Delsarte–Yudin bounds for 15 particles on the sphere S⁴ with the flat-topped repulsion exp(−r⁴)

N = 15 classical particles lie on the unit sphere in ℝ⁵, and r is the chord between two. The energy E sums exp(−r⁴) over all 105 pairs, and E₀ is its minimum. Particles may coincide.

Bounds are rounded outwards (lower ones down, upper ones up). Gaps and the slack on the trial come from the printed bounds.

Write exp(−r⁴) as f(t), with t = x·y = 1 − r²/2. The zonal polynomials of S⁴ are P₁ = t, P₂ = (5t² − 1)/4, P₃ = (7t³ − 3t)/4, P₄ = (21t⁴ − 14t² + 1)/8, P₅ = (33t⁵ − 30t³ + 5t)/8, … By the addition theorem, each structure factor S_k = 1 + (2/15) Σ_pairs P_k(t) is a sum of squares. For h = Σ c_k P_k,
E = 112.5 c₀ − 7.5 h(1) + Σ_pairs (f − h) + 7.5 Σ_(k≥1) c_k S_k,
so E₀ ≥ 112.5 c₀ − 7.5 h(1) if h ≤ f and c₁, c₂, … ≥ 0. Numerically f = 0.146 + 0.432 P₁ + 0.503 P₂ + 0.235 P₃ − 0.0847 P₄ − 0.182 P₅ − 0.0922 P₆ + … The negative P₄ term rules out h = f.

Linear programs find h, and interval arithmetic proves h ≤ f. The dual optimum (uncertified) gives a particle w partners at each contact point t, and its first negative S_k shows the least degree worth trying next.
degree | t (w) with w ≥ 0.01 | f(t) | lower bound | next S_k ≤ −0.002 (k ≤ 20) | seconds
1 | −0.071 (14) | 0.01 | 1.06 | S₂ = −2.4 | 0.05
2 | −1 (1.9), 0.077 (12.1) | 1×10⁻⁷, 0.033 | 2.99 | S₃ = −1.6 | 0.07
3 | −0.692 (3.5), 0.125 (10.3), 1 (0.15) | 1×10⁻⁵, 0.047, 1 | 4.742 | – | 0.06

The best of 300 descents has, numerically, 2 kinds of site (10 + 5). Its pairs lie at t = −0.639 (×20), −0.539 (×15), 0.155 (×30), 0.181 (×10), 0.230 (×30), where f = 2.162×10⁻⁵, 7.653×10⁻⁵, 0.05766, 0.06814, 0.09353 (at the unrounded t). Its S_k start 0.0019, 0.027, 0.11, 0.86, 2.4, 0.86. Its verified energy gives 4.742 ≤ E₀ ≤ 5.219. Relative to the upper bound, the gap is 80% at degree 1, 43% at 2 and 9.1% at 3.

A short certificate is exactly
h = 0.1087 + 0.331 P₁ + 0.377 P₂ + 0.182 P₃,
with h ≤ f proved on 10 subintervals. It has h(1) = 0.9987 against f(1) = 1, so E₀ ≥ 4.738. Its slack on the trial is 0.481. From unrounded values, the S_k supply 48.2% of that, including S₂ (16.2%) and S₃ (31.0%). The table shares out the rest, assigning the trial's pairs to the nearest local minimum of f − h.
t | P₁, P₂, P₃ | f | h | pairs | share of slack
−0.693 | −0.693, 0.35, −0.063 | 1×10⁻⁵ | −2×10⁻⁵ | 35 | 12.9%
0.125 | 0.125, −0.23, −0.09 | 0.0468 | 0.0467 | 70 | 38.9%
1 | 1, 1, 1 | 1.0000 | 0.9987 | 0 | 0%

The same h gives E₀ ≥ 0.05435N² − 0.49935N for every N.
N | lower | trial's sites × occupancy | upper
13 | 2.693 | 13×1 | 3.130
14 | 3.661 | 14×1 | 4.181
15 | 4.738 | 15×1 | 5.219
16 | 5.924 | 16×1 | 6.186
17 | 7.218 | 1×2 + 15×1 | 7.846